Is there a gap in a qubit chain with the moves 001 ↔ 100 and 011 ↔ 101?

Each site of an infinite chain has the states |0⟩, |1⟩, and H = Σhᵢ, where hᵢ acts on 3 consecutive sites as P₁ + P₂ + 2P₃, with orthogonal projectors on
P₁: 3|001⟩ − |100⟩
P₂: 3|011⟩ − 2|101⟩
P₃: |010⟩
Bound Δ, the infimum of the positive spectrum over all finite defects and domain walls between zero-energy states.

All bounds are rounded outwards (lower ones down, upper ones up). The percentage width comes from the printed bounds, as does the percentage after “at least”, which is rounded down.

The moves conserve the count N(1). Up to period 3, the repeating patterns on which no term acts are 0 and 1.

Upper bounds. H maps a finite defect in such patterns only to other shapes and positions of it, and any positive level among these is at least Δ (z is the Bloch phase per step, tried at ±1). A search of hundreds of defects for low levels gave these examples:
- …000 1 000… only hops, in steps of 2. On it 10H = 30 − 3z − 3z⁻¹. At z = 1 this is 12/5.
- …111 0 111… only hops, in steps of 1. On it 13H = 13 − 6z − 6z⁻¹. At z = 1 this is 1/13.
- …111 000… reaches more than 1000 shapes. Keeping 3, 10, 40, 200, 1000 of them, always adding the narrowest neighbour (widths up to 4, 6, 8, 10, 12), and minimizing ⟨H²⟩/⟨H⟩, which ignores zero modes, gives Δ ≤ 0.0841, 0.06962, 0.0694281, 0.0694263, 0.0694263.

On 4 sites, h₁+h₂ splits the strings on which it acts into connected classes:
0001 0100: [[9,−3], [−3,21]]/10, characteristic polynomial 5x² − 15x + 9, eigenvalues (15 − 3√5)/10, (15 + 3√5)/10
0010 1000: [[29,−3], [−3,1]]/10, characteristic polynomial 5x² − 15x + 1, eigenvalues (15 − √205)/10, (15 + √205)/10
0011 0101 1001 1100: [[207,−60,−39,0], [−60,300,0,0], [−39,0,130,−39], [0,0,−39,13]]/130, characteristic polynomial 1300x⁴ − 6500x³ + 9973x² − 4719x + 18, eigenvalues 0.00385, 0.931, 1.52, 2.55
0110 1010: [[9,−6], [−6,30]]/13, characteristic polynomial 13x² − 39x + 18, eigenvalues (39 − 3√65)/26, (39 + 3√65)/26
0111 1011 1101: [[9,−6,0], [−6,13,−6], [0,−6,4]]/13, eigenvalues 0, 7/13, 19/13

On 5 sites, h₁+h₂+h₃ has these lowest classes:
00001 00100 10000: [[9,−3,0], [−3,30,−3], [0,−3,1]]/10, characteristic polynomial 100x³ − 400x² + 291x − 18, eigenvalues 0.0681, 0.860, 3.07
00110 01010 10010 11000: [[207,−60,−39,0], [−60,560,0,0], [−39,0,390,−39], [0,0,−39,13]]/130, characteristic polynomial 1300x⁴ − 11700x³ + 32573x² − 27879x + 1764, eigenvalues 0.0686, 1.46, 3.08, 4.39
00111 01011 01101 10011 10101 11001 11100: [[207,−60,0,−39,0,0,0], [−60,390,−60,0,0,0,0], [0,−60,130,0,−60,0,0], [−39,0,0,220,−60,−39,0], [0,0,−60,−60,340,0,0], [0,0,0,−39,0,130,−39], [0,0,0,0,0,−39,13]]/130, eigenvalues 0.00399, 0.736, 0.956, 1.35, …
01110 10110 11010: [[9,−6,0], [−6,13,−6], [0,−6,30]]/13, characteristic polynomial 169x³ − 676x² + 705x − 162, eigenvalues 0.320, 1.21, 2.47
01111 10111 11011 11101: [[9,−6,0,0], [−6,13,−6,0], [0,−6,13,−6], [0,0,−6,4]]/13, characteristic polynomial x(x − 1)(169x² − 338x + 97), eigenvalues 0, (13 − 6√2)/13, 1, (13 + 6√2)/13

Lower bounds. Let εₘ be the least nonzero level of m consecutive terms with open ends. Terms more than 2 apart commute, so their products are ≥ 0, and ‖h‖ ≤ 2. Squaring the block and adding its translates, as Knabe did, then gives Δ ≥ (mεₘ − 2² × 2)/(m − 2), which no length below makes positive. More flexibly, a semidefinite program makes Σᵢⱼhᵢhⱼ/(m − |i − j|) − γΣhᵢ/m + Y⊗1 − 1⊗Y ≥ 0 on the block, where Y acts on the excited states of m − 1 terms, within each class of strings that they connect. Over all translates Y cancels and only distant products are missing, so H² ≥ γH and Δ ≥ γ.
m | largest matrix | εₘ ≥ | in the class of | unknowns in Y | γ | seconds
3 | 7 | 0.00399 | 00111 | 22 | 0.0677 | 0.05
4 | 13 | 0.00399 | 001111 | 80 | 0.06912 | 0.07
5 | 24 | 0.00399 | 0011111 | 283 | 0.069388 | 0.1
6 | 46 | 0.00400 | 00111111 | 1015 | 0.0694222 | 0.5
7 | 86 | 0.00400 | 001111111 | – | not run | 0.03
8 | 166 | 0.00400 | 0011111111 | – | not run | 0.2
9 | 314 | 0.00400 | 00111111111 | – | not run | 0.2

What mattered at m = 6. Each version of that inequality is limited by a worst block state (uncertified), whose products at distance 0, 1, … add up to about the best γ, in units of its energy. With Y = 0 it has ≈0, ≈0, <1, 2, 48, 50% of its energy on successive terms, whereas Y forces equal shares.
version | % of its energy in the leading parts of h | products by distance | γ
Y = 0 | P₂: 49, P₁: 43, P₃: 8 | 1.081, −1.315, 0.032, ≈0, ≈0, ≈0 | none
no products beyond distance 2 | P₁: 70, P₃: 30, the rest: <1 | 1.3000, −1.2158, −0.0157 | 0.06857
full | P₁: 70, P₃: 30, the rest: <1 | 1.2994, −1.2148, −0.0160, 0.0005, 0.0002, ≈0 | 0.0694222

So 0.0694222 ≤ Δ ≤ 0.0694263, a width of 0.0059% of the upper bound. The level ε₉ ≤ 0.00401, with ≈0, ≈0, ≈0, ≈0, ≈0, <1, 2, 48, 50% of its energy on successive terms, lies at least 94% below Δ: the ends put it inside the bulk gap.